The dipole moment μ_z of fulminate from energy bounds alone

Fulminate, CNO⁻, is linear, in the order C–N–O along z. It has C–N = 1.19 Å and N–O = 1.25 Å. Ĥ is the Coulomb Hamiltonian of 10 electrons (12 more are frozen) in 8 orbitals: 1π⁴ 7σ² 2π⁴ of Hartree–Fock (RHF) in aug-cc-pVDZ, and the span of their 3 most occupied MP2 natural virtuals. Its rounded integrals define a finite-basis problem, not the continuum one. Energies are in mEh, with totals counted from E(RHF) = −167.115 Eh. The Fock levels are 1π −391 (48% on N), 7σ −250 (94% on C), 2π −146 (51% on O), 3π 546 (55% on C) and 8σ 873. Percentages are uncertified weights of orbitals on atoms and, below, of vectors in excitations i → a of the RHF determinant (only the largest are listed).

ψ is the lowest of 326 ¹A₁ states (in C₂v), and A is the dipole moment μ_z, Σqz over all charges q, about the centre of nuclear charge (in D). Operators are projected on these states. Enclose ⟨A⟩ in ψ from the concavity of the lowest energy of Ĥ + λA, using a sharp floor under the second level and these trial states, found anew at each λ in fixed orbitals: configuration interaction truncated by excitation rank. Bounds are rounded outwards. Widths are taken from the printed bounds; other table entries, intermediate steps and diagnostics use unrounded values.

As exceptions, the worked example's bounds on ⟨A⟩, its δ, each λ* and ratios quoted in the text come from the printed numbers. The Ritz bound U is rounded up, and Temple's L down.

Shell by shell, RHF gives −7.195 (frozen electrons) − 4×1.407 (1π) + 2×7.911 (7σ) − 4×0.504 (2π) ≈ 0.98. A's spectrum lies between A₋ = −13.8 and A₊ = 48.3. With ψ as a trial state, the lowest ¹A₁ level of Ĥ + λ(A − 1) obeys E₀(λ) ≤ E₀(0) + λ(⟨A⟩ − 1). So ⟨A⟩ is enclosed by a Ritz bound U ≥ E₀(0) and Temple's L = E − σ²/(β − E) ≤ E₀(±λ), where E and σ are a trial state's mean energy and spread. β is the second level (at λ = 0, 94% 2π → 3π) rounded down, and is proved by an untimed Cholesky factorization after lifting the lowest state. λ is in mEh per D.

CISDT (127 functions) has U = −91.6. At λ = 20, L = −103.20 − 89.172²/(283 + 103.20) ≈ −123.8, so ⟨A⟩ ≥ 1 + (−123.8 + 91.6)/20 ≈ −0.7. At λ = −20, L = −123.59 − 104.98²/(166 + 123.59) ≈ −161.7, so ⟨A⟩ ≤ 1 + (−91.6 + 161.7)/20 ≈ 4.6.
λ | E | σ | β | L | ⟨A⟩
−100 | −780.4 | 159 | −593 | −915.5 | ≤ 9.3
−50 | −269.4 | 89.3 | −54 | −306.5 | ≤ 5.3
−20 | −123.6 | 105 | 166 | −161.7 | ≤ 4.6
−10 | −101.6 | 107 | 217 | −137.5 | ≤ 5.6
−5 | −95.2 | 106 | 238 | −129.1 | ≤ 8.5
0 | −91.7 | 104 | 255 | −123.2 | –
5 | −90.9 | 102 | 268 | −119.8 | ≥ −4.7
10 | −92.7 | 98.1 | 276 | −118.9 | ≥ −1.8
20 | −103.2 | 89.2 | 283 | −123.8 | ≥ −0.7
50 | −180.9 | 63.1 | 238 | −190.5 | ≥ −1.0
100 | −428.3 | 80.6 | −11 | −444.0 | ≥ −2.6

Summed over excited states, the uncertified curvature −E₀″(0) is χ = 2×5.02²/537 (74% 2π → 3π) + 2×1.96²/902 (62% 7σ → 8σ) + … ≈ 0.105. If the uncertainty δ = U − L(0) = 31.6 and χ stayed constant, ±λ would give a width of 2δ/λ + χλ, which is least, 5.2, at λ* = √(63.2/0.105) ≈ 25. Of the actual 5.3, rounding aside, about 50% comes from the errors of L, 41% from curvature and the rest from the error of U.

For each trial space, trying round λ in a range set by λ*, the excitation gap and A's spread, and with the width in units of 0.478, the distance from RHF's 0.984 to the uncertified true 1.462:
trial | dimension | ms each | δ | λ* | best λ tried | lower | upper | width
RHF | 1 | <0.1 | 570 | 100 | 50, −20 | A₋ | A₊ | 130
CISD | 43 | 0.4 | 47 | 30 | ±20 | −2.2 | 6.5 | 18
CISDT | 127 | 1 | 32 | 25 | ±20 | −0.7 | 4.6 | 11
CISDTQ | 249 | 5 | 1.0 | 4.4 | ±5 | 0.98 | 1.95 | 2.0
CISDTQ5 | 308 | 8 | 0.44 | 2.9 | ±2 | 1.14 | 1.80 | 1.4

From CISDT to CISDTQ5, δ shrinks 73-fold and the width 8.0-fold. The RHF value, 0.984, is first excluded by CISDTQ5, and that proves that correlation in this space raises ⟨A⟩ by 0.15 to 0.82 D. ⟨A⟩ is positive, as CISDTQ is the first to prove. Of the uncertified shift, 0.478, changes of occupation (chiefly 1π −0.033, 7σ −0.023, 2π −0.084, 3π +0.124 and 8σ +0.015) supply 0.427. The other 0.051 is off-diagonal, A_pq times the density matrix, with its largest terms from 2π–3π (4×3.35×0.0271 ≈ 0.36) and 1π–2π (4×3.85×(−0.0177) ≈ −0.27).

Varying N–O, with new orbitals, CISDTQ5 gives:
N–O | RHF value | β − U | δ | λ | lower | upper
1.10 Å | 2.56 | 346 | 0.49 | ±2 | 2.67 | 3.40
1.25 Å | 0.98 | 351 | 0.44 | ±2 | 1.14 | 1.80
2.00 Å | 2.36 | 411 | 0.26 | ±5 | 2.40 | 2.74

So ⟨A⟩ is lower at 1.25 Å than at any other value shown.